The magnetization curve of a spin-½ Heisenberg strip with one site, two triangles and two squares per cell

Each site n ∈ ℤ has a spin Sₙ of length ½ (ħ = 1), and

H = H₀ − h Sᶻ_total, with H₀ = Σₙ [Sₙ·Sₙ₊₁ + Sₙ·Sₙ₊₂ + Sₙ·Sₙ₊₄].

Bound M, the ground state's Sᶻ per site, for h ≥ 0.

Bounds on energies, M and h are rounded outwards (lower ones down, upper ones up). Widths come from the printed bounds.

Let e(h) be the ground-state energy per site. At h = 3.2, the translates of

K = 0.24 S₁·S₂ + 0.26 S₂·S₃ + 0.26 S₃·S₄ + 0.24 S₄·S₅ + 0.46 S₁·S₃ + 0.08 S₂·S₄ + 0.46 S₃·S₅ + S₁·S₅ − 1.1 Sᶻ₁ − 0.22 Sᶻ₂ − 0.56 Sᶻ₃ − 0.22 Sᶻ₄ − 1.1 Sᶻ₅

add up to H. The lowest sectors of K begin at −0.993 for total Sᶻ = −½ (10 states), −1.1863 for ½ (10), −1.183 for 3/2 (5) and −0.85 for 5/2 (1). So e(3.2) ≥ −1.187.

Below, L ≤ e comes in the same way from clusters of up to eleven spins, with optimized weights. These are separate certificates, which are not printed, and L(3.2) = −1.076 improves on the bound from K. A matrix-product state with ⟨H₀⟩ ≤ ε and magnetization m (both rounded safely) gives e ≤ U = ε − hm, rounded up. Reversing all spins shows that M ≥ 0 for h > 0. A ground state at h is a trial state at h′, so (h′ − h)M ≤ U(h) − L(h′), and the best h′ on each side gives the last column. A cluster certificate proves M = 0.5 for h > 4.757.

h | ε | m | U | L | proved M
0 | −0.6243 | 0 | −0.6243 | −0.688 | within ±0.096
0.4 | −0.6207 | 0.0149 | −0.6266 | −0.696 | 0 to 0.13
0.8 | −0.6041 | 0.042 | −0.6377 | −0.714 | 0 to 0.17
1.2 | −0.5698 | 0.0759 | −0.6608 | −0.739 | 0 to 0.20
1.6 | −0.4383 | 0.1666 | −0.7048 | −0.781 | 0.01 to 0.24
2 | −0.4383 | 0.1666 | −0.7715 | −0.836 | 0.04 to 0.26
2.4 | −0.4383 | 0.1666 | −0.8381 | −0.9 | 0.08 to 0.30
2.8 | −0.2359 | 0.2459 | −0.9244 | −0.983 | 0.11 to 0.34
3.2 | −0.0384 | 0.311 | −1.0336 | −1.076 | 0.16 to 0.37
3.6 | 0.035 | 0.3333 | −1.1648 | −1.195 | 0.22 to 0.40
4 | 0.2322 | 0.384 | −1.3038 | −1.324 | 0.28 to 0.44
4.4 | 0.4166 | 0.4279 | −1.4661 | −1.483 | 0.35 to 0.46
4.8 | 0.75 | 0.5 | −1.65 | −1.65 | 0.5

The trial states stay at m ≈ 1/6 (1/3 of saturation) from h = 1.6 to 2.4, but with U − L up to 0.0762 there, M is held only loosely. The trial state at h = 1.6 has, averaged over n, ⟨Sₙ·Sₙ₊₁⟩ = −0.164, ⟨Sₙ·Sₙ₊₂⟩ = −0.052 and ⟨Sₙ·Sₙ₊₄⟩ = −0.222.

At h = 2, the rows 0.8 and 3.2 give (−0.714 + 0.7715)/1.2 ≤ M ≤ (−0.7715 + 1.076)/1.2. That interval depends on the cluster as follows. The row S₁…S₅ beats the −1.187 of K on the same cluster, because K has simple weights in place of the optimal ones.

cluster | L(0.8) | L(3.2) | M(2) | width, as a part of saturation | time
S₁…S₅ | −0.939 | −1.179 | 0 to 0.34 | 68% | 0.07 s
S₁…S₆ | −0.884 | −1.147 | 0 to 0.32 | 64% | 0.09 s
S₁…S₇ | −0.859 | −1.126 | 0 to 0.30 | 60% | 0.3 s
S₁…S₈ | −0.854 | −1.114 | 0 to 0.29 | 58% | 0.6 s
S₁…S₉ | −0.732 | −1.097 | 0.03 to 0.28 | 50% | 1 s
S₁…S₁₀ | −0.721 | −1.083 | 0.04 to 0.26 | 44% | 4 s
up to 11 spins | −0.714 | −1.076 | 0.04 to 0.26 | 44% | 7 s

The rounded table can't prove an exactly flat plateau, but it limits how wide one can be. A state of magnetization M has ⟨H₀⟩ ≥ L + hM for every row of the first table. To be a ground state it must lie at or below every trial energy, which is possible only between the fields listed here for chosen values of M.

M | ⟨H₀⟩ ≥ | lowest h | highest h
0 | −0.688 | 0 | (−0.4383 + 0.688)/0.1666 ≤ 1.50
1/6 | −0.5 | (−0.5 + 0.6041)/(1/6 − 0.042) ≥ 0.83 | (−0.0384 + 0.5)/(0.311 − 1/6) ≤ 3.20
1/4 | −0.276 | (−0.276 + 0.4383)/(0.25 − 0.1666) ≥ 1.94 | (0.035 + 0.276)/(0.3333 − 0.25) ≤ 3.74